Levels of the one-dimensional well sech⁴(x), from integrals of the potential

On the whole line, H = −d²/dx² − g v(x), with v = sech⁴(x). Write its levels as −κ², with κ₁ > κ₂ > …. Bound κ₁ for g = 0.6, 2, 4.5, 8, 15 and 40, using only integrals of v and its derivatives. Relative errors are in brackets.

Bounds are rounded outwards (lower ones down, upper ones up). Percentages come from the printed numbers.

The Faddeev–Zakharov trace identities say that Σκ = I₁ + m₀, Σκ³ = I₃ − 3m₂, Σκ⁵ = I₅ + 5m₄ and Σκ⁷ = I₇ − 7m₆. The I are the Korteweg–de Vries integrals below, and mₙ = −∫₀^∞ kⁿ ln|t(k)| dk/π, where t is the transmission amplitude. Since |t| ≤ 1, the mₙ are moments of a positive measure, and dropping them gives bounds that alternate in direction.

Here v′ = −4 tanh(x) sech⁴(x) and v″ = 4(5 tanh²(x) − 1) sech⁴(x). Over the whole line, and enclosed in interval arithmetic,
∫v = 4/3 ≈ 1.333333
∫v² = 32/35 ≈ 0.9142857
∫v³ = 512/693 ≈ 0.7388167
∫v⁴ = 4096/6435 ≈ 0.63651904
∫v′² = 512/315 ≈ 1.625397
∫vv′² = 8192/9009 ≈ 0.9093129
∫v″² = 32768/3465 ≈ 9.456854

I₁ = (1/4)∫gv ≈ 0.3333333g
I₃ = (3/16)∫g²v² ≈ 0.1714286g²
I₅ = (5/32)∫(g³v³ − g²v′²/2) ≈ 0.1154401g³ − 0.1269841g²
I₇ = (35/256)∫(g⁴v⁴ − 2g³vv′² + g²v″²/5) ≈ 0.08702409g⁴ − 0.2486402g³ + 0.2585859g²

For g ≤ 4.5 there is exactly one level: I₁ > 0 requires one, a wall at x = 0 removes at most one, and a validated node count finds none on either side of it. So κ₁ lies above I₁ and I₅^(1/5) (if I₅ > 0), and below I₃^(1/3) and I₇^(1/7). Cauchy–Schwarz does better: m₂² ≤ m₀m₄ raises the lower bound, and m₄² ≤ m₂m₆ lowers the upper one. Errors are measured from the middle of the node count's interval.
- g = 0.6: the four integrals are about 0.200000, 0.0617143, −0.0207792 and 0.0506630. So κ₁ is above 0.200 (39%), and below 0.396 (20%) and 0.654 (98%). Cauchy–Schwarz leaves 0.252 (24%) to 0.367 (11%), and node counting gives 0.3303 < κ₁ < 0.3304.
- g = 2: the four integrals are about 0.666667, 0.685714, 0.415584 and 0.437607. So κ₁ is above 0.666 (22%) and 0.838 (2.4%), and below 0.882 (2.7%) and 0.889 (3.5%). Cauchy–Schwarz leaves 0.846 (1.5%) to 0.8633 (0.54%), and node counting gives 0.85866 < κ₁ < 0.85867.
- g = 4.5: the four integrals are about 1.50000, 3.47143, 7.94805 and 18.2643. So κ₁ is above 1.500 (0.92%) and 1.51374 (0.015%), and below 1.51416 (0.013%) and 1.51436 (0.026%). Cauchy–Schwarz leaves 1.51375 (0.014%) to 1.513989 (0.0016%), and node counting gives 1.513965 < κ₁ < 1.513966.

With any number of levels, κ₁³ ≤ I₃, κ₁⁷ ≤ I₇ and κ₁² ≥ I₅/I₃. If κ₁³ has to exceed I₃/2, then κ₁⁵ + (I₃ − κ₁³)^(5/3) ≥ I₅ is stronger.
- g = 8: the four integrals are about 2.66667, 10.9714, 50.9783 and 245.696. So κ₁ is below 2.223 (1.3%) and 2.19526 (0.020%), and above 2.155 (1.8%) and 2.1931 (0.078%). As I₁ exceeds the best upper bound, there are at least two levels. Node counting gives 2.194822 < κ₁ < 2.194823, and numerically κ ≈ 2.195 and 0.6847, whose cubes make up 99% of I₃.
- g = 15: the four integrals are about 5.00000, 38.5714, 361.039 and 3624.62. So κ₁ is below 3.38 (5.0%) and 3.2246 (0.19%), and above 3.05 (5.2%) and 3.21827 (0.0060%). As I₁ exceeds the best upper bound, there are at least two levels. Node counting gives 3.218461 < κ₁ < 3.218462, and numerically κ ≈ 3.2185, 1.7351 and 0.092833, whose cubes make up 99.98% of I₃.
- g = 40: the four integrals are about 13.3333, 274.286, 7184.99 and 207282. So κ₁ is below 6.50 (15%) and 5.748 (1.8%), and above 5.11 (9.5%). As I₁ exceeds twice the best upper bound, there are at least three levels. Node counting gives 5.6487 < κ₁ < 5.6488, and numerically κ ≈ 5.6488, 4.1931, 2.6725 and 1.0451, whose cubes make up 99.97% of I₃.